When does the well e^(−r) + 10e^(−5r) first bind in the s wave? Pointwise and averaged bounds

Take H = −∇² − g v(r) (ħ = 1, mass ½) in the continuum in three dimensions, with v(r) = e^(−r) + 10e^(−5r). Bound states with ℓ = 0 appear at g = g₁, g₂, …. Write the radial function at zero energy as f/r, and bound g₁ by iterating from f₀ = 1. Compare the start 1 − e^(−2r), and the case of v multiplied by e^(−r).

Bounds are rounded outwards (lower ones down, upper ones up), and Temple's parameter ρ is rounded down. Errors and gaps come from the printed numbers.

Let h = Gf be the bounded solution of −h″ = v f with h(0) = 0. G has a positive kernel and eigenvalues 1/gⱼ, so g₁ lies between the extremes of f/Gf for any positive f (Collatz–Wielandt). Put fₙ₊₁ = Gfₙ.

v f₀ = e^(−r) + 10e^(−5r)
f₁ = 7/5 − e^(−r) − 2e^(−5r)/5
f₀/f₁ has its minimum 1/(7/5) = 5/7 ≈ 0.71429 at r = ∞, and diverges at r = 0. Indeed f₀ − (5/7)f₁ = z(5 + 2z⁴)/7 ≥ 0, with z = e^(−r).
v f₁ = 7e^(−r)/5 − e^(−2r) + 14e^(−5r) − 52e^(−6r)/5 − 4e^(−10r)
f₂ = 1243/900 − 7e^(−r)/5 + e^(−2r)/4 − 14e^(−5r)/25 + 13e^(−6r)/45 + e^(−10r)/25
f₁/f₂ has its minimum (7/5)/(1243/900) = 1260/1243 ≈ 1.0137 at r = ∞, and has its maximum, from the slopes, 3/(47/30) = 90/47 ≈ 1.9149 at r = 0. Indeed f₁ − (1260/1243)f₂ = z(1 − z)(2605 + 1030z + 1030z² + 1030z³ + 2072z⁴ + 252z⁵ + 252z⁶ + 252z⁷ + 252z⁸)/6215 ≥ 0, with z = e^(−r).
v f₂ = 1243e^(−r)/900 − 7e^(−2r)/5 + e^(−3r)/4 + 1243e^(−5r)/90 − 364e^(−6r)/25 + 251e^(−7r)/90 − 28e^(−10r)/5 + 659e^(−11r)/225 + 2e^(−15r)/5
f₃ = 32918093/26680500 − 1243e^(−r)/900 + 7e^(−2r)/20 − e^(−3r)/36 − 1243e^(−5r)/2250 + 91e^(−6r)/225 − 251e^(−7r)/4410 + 7e^(−10r)/125 − 659e^(−11r)/27225 − 2e^(−15r)/1125
f₂/f₃ has its minimum (1243/900)/(32918093/26680500) = 36848735/32918093 ≈ 1.1194 at r = ∞, and has its maximum, from the slopes, (47/30)/(7111/5775) = 18095/14222 ≈ 1.2723 at r = 0. Then f₄ is found in the same way, but not written out.

G is symmetric, so aᵢ₊ⱼ = ∫₀^∞ v fᵢ fⱼ dr depends only on i + j, and each aₖ/aₖ₊₁ is a Rayleigh quotient above g₁.
a₀ = 1 + 2 = 3
a₁ = 7/5 − 1/2 + 14/5 − 26/15 − 2/5 = 47/30 ≈ 1.566667, a₀/a₁ = 90/47 ≈ 1.914894
a₂ = 1243/900 − 7/10 + 1/12 + 1243/450 − 182/75 + 251/630 − 14/25 + 659/2475 + 2/75 = 7111/5775 ≈ 1.231342, a₁/a₂ = 18095/14222 ≈ 1.272325
a₃ = 614569/594000 ≈ 1.034628, a₂/a₃ = 5119920/4301983 ≈ 1.190130
a₄ ≈ 0.8829642, a₃/a₄ ≈ 1.171767

Temple's inequality needs a number ρ ≤ g₂. Here Tr G = ∫ r v dr = 7/5 = 1.4, so g₁ ≤ a₁/a₂ ≤ 1.273 gives g₂ ≥ 1/(7/5 − 1/1.273) ≥ 1.62. Likewise Tr G² = 361/450 ≈ 0.80222 gives g₂ ≥ 2.32. With ρ = 2.32, g₁ ≥ (ρaₖ₊₁ − aₖ)/(ρaₖ₊₂ − aₖ₊₁) if the numerator is positive, and k = 0 gives about 0.634667/1.29005. The row for fₙ gives the extremes of fₙ₋₁/fₙ, and then Temple's lower and Rayleigh's upper bound from the unrounded moments up to a₂ₙ, each pair with its relative gap.

iterate | least ratio | greatest | gap/g₁ | Temple | Rayleigh | gap/g₁
f₁ | 0.71 | none | open | 0.49 | 1.28 | 68%
f₂ | 1.01 | 1.92 | 78% | 1.153 | 1.1718 | 1.6%
f₃ | 1.119 | 1.28 | 14% | 1.16471 | 1.16594 | 0.11%
f₄ | 1.152 | 1.191 | 3.3% | 1.165444 | 1.165531 | 0.0075%

A validated node count gives 1.1654996 < g₁ < 1.1654997, and g₂ ≈ 4.358. Measured from the middle of that interval, the last step divided the least ratio's error by 3.4 and Rayleigh's by 14. Knowing g₂ ≥ 4.35 would raise Temple's bound at f₂ to 1.16499, and cut its error from 1.1% to 0.044%.

Starting instead from f₀ = 1 − e^(−2r):
v f₀ = e^(−r) − e^(−3r) + 10e^(−5r) − 10e^(−7r)
f₁ = 2392/2205 − e^(−r) + e^(−3r)/9 − 2e^(−5r)/5 + 10e^(−7r)/49
f₀/f₁ has its minimum 1/(2392/2205) = 2205/2392 ≈ 0.92182 at r = ∞, and has its maximum, from the slopes, 2/(26/21) = 21/13 ≈ 1.6154 at r = 0. Indeed f₀ − (2205/2392)f₁ = z(1 − z)(2205 − 187z − 432z² − 432z³ + 450z⁴ + 450z⁵)/2392 ≥ 0, with z = e^(−r).
v f₁ = 2392e^(−r)/2205 − e^(−2r) + e^(−4r)/9 + 4784e^(−5r)/441 − 52e^(−6r)/5 + 580e^(−8r)/441 − 4e^(−10r) + 100e^(−12r)/49
f₂ = 12367/12600 − 2392e^(−r)/2205 + e^(−2r)/4 − e^(−4r)/144 − 4784e^(−5r)/11025 + 13e^(−6r)/45 − 145e^(−8r)/7056 + e^(−10r)/25 − 25e^(−12r)/1764
f₁/f₂ has its minimum (2392/2205)/(12367/12600) = 95680/86569 ≈ 1.1052 at r = ∞, and has its maximum, from the slopes, (26/21)/(59/60) = 520/413 ≈ 1.2591 at r = 0.
a₀ = 1 − 2/3 + 11/5 − 20/7 + 10/9 = 248/315 ≈ 0.7873016
a₁ = 61079/92610 ≈ 0.6595292, a₀/a₁ = 72912/61079 ≈ 1.193733
a₂ ≈ 0.5622196, a₁/a₂ ≈ 1.173081
So a₁/a₂ gives g₁ ≤ 1.1731, an error of 0.65% instead of 9.8%, and f₁/f₂ lies between 1.105 and 1.260, a gap of 13% instead of 78%.

For v multiplied by e^(−r), from f₀ = 1:
v f₀ = e^(−2r) + 10e^(−6r)
f₁ = 19/36 − e^(−2r)/4 − 5e^(−6r)/18
f₀/f₁ has its minimum 1/(19/36) = 36/19 ≈ 1.8947 at r = ∞, and diverges at r = 0. Indeed f₀ − (36/19)f₁ = z²(9 + 10z⁴)/19 ≥ 0, with z = e^(−r).
v f₁ = 19e^(−2r)/36 − e^(−4r)/4 + 95e^(−6r)/18 − 25e^(−8r)/9 − 25e^(−12r)/9
f₂ = 173/864 − 19e^(−2r)/144 + e^(−4r)/64 − 95e^(−6r)/648 + 25e^(−8r)/576 + 25e^(−12r)/1296
f₁/f₂ has its minimum (19/36)/(173/864) = 456/173 ≈ 2.6358 at r = ∞, and has its maximum, from the slopes, (13/6)/(217/432) = 936/217 ≈ 4.3134 at r = 0. Indeed f₁ − (456/173)f₂ = z²(1 − z²)(3654 + 2115z² + 6175z⁴ + 1900z⁶ + 1900z⁸)/37368 ≥ 0, with z = e^(−r).
a₀ = 1/2 + 5/3 = 13/6 ≈ 2.166667
a₁ = 19/72 − 1/16 + 95/108 − 25/72 − 25/108 = 217/432 ≈ 0.5023148, a₀/a₁ = 936/217 ≈ 4.313364
a₂ = 26305/163296 ≈ 0.1610878, a₁/a₂ = 82026/26305 ≈ 3.118266
a₃ = 5063801/94058496 ≈ 0.05383672, a₂/a₃ = 15151680/5063801 ≈ 2.992155
a₄ ≈ 0.018136874, a₃/a₄ ≈ 2.968357
Tr G = 19/36 ≈ 0.52778 and g₁ ≤ a₁/a₂ ≤ 3.119 allow ρ = 4.82. Temple's quotient at f₂ is about 0.0984052/0.0335830, so the moments give 2.930 ≤ g₁ ≤ 2.9684, while f₁/f₂ lies between 2.63 and 4.32. These gaps are 1.3% and 57% of the node count's g₁ ≈ 2.962.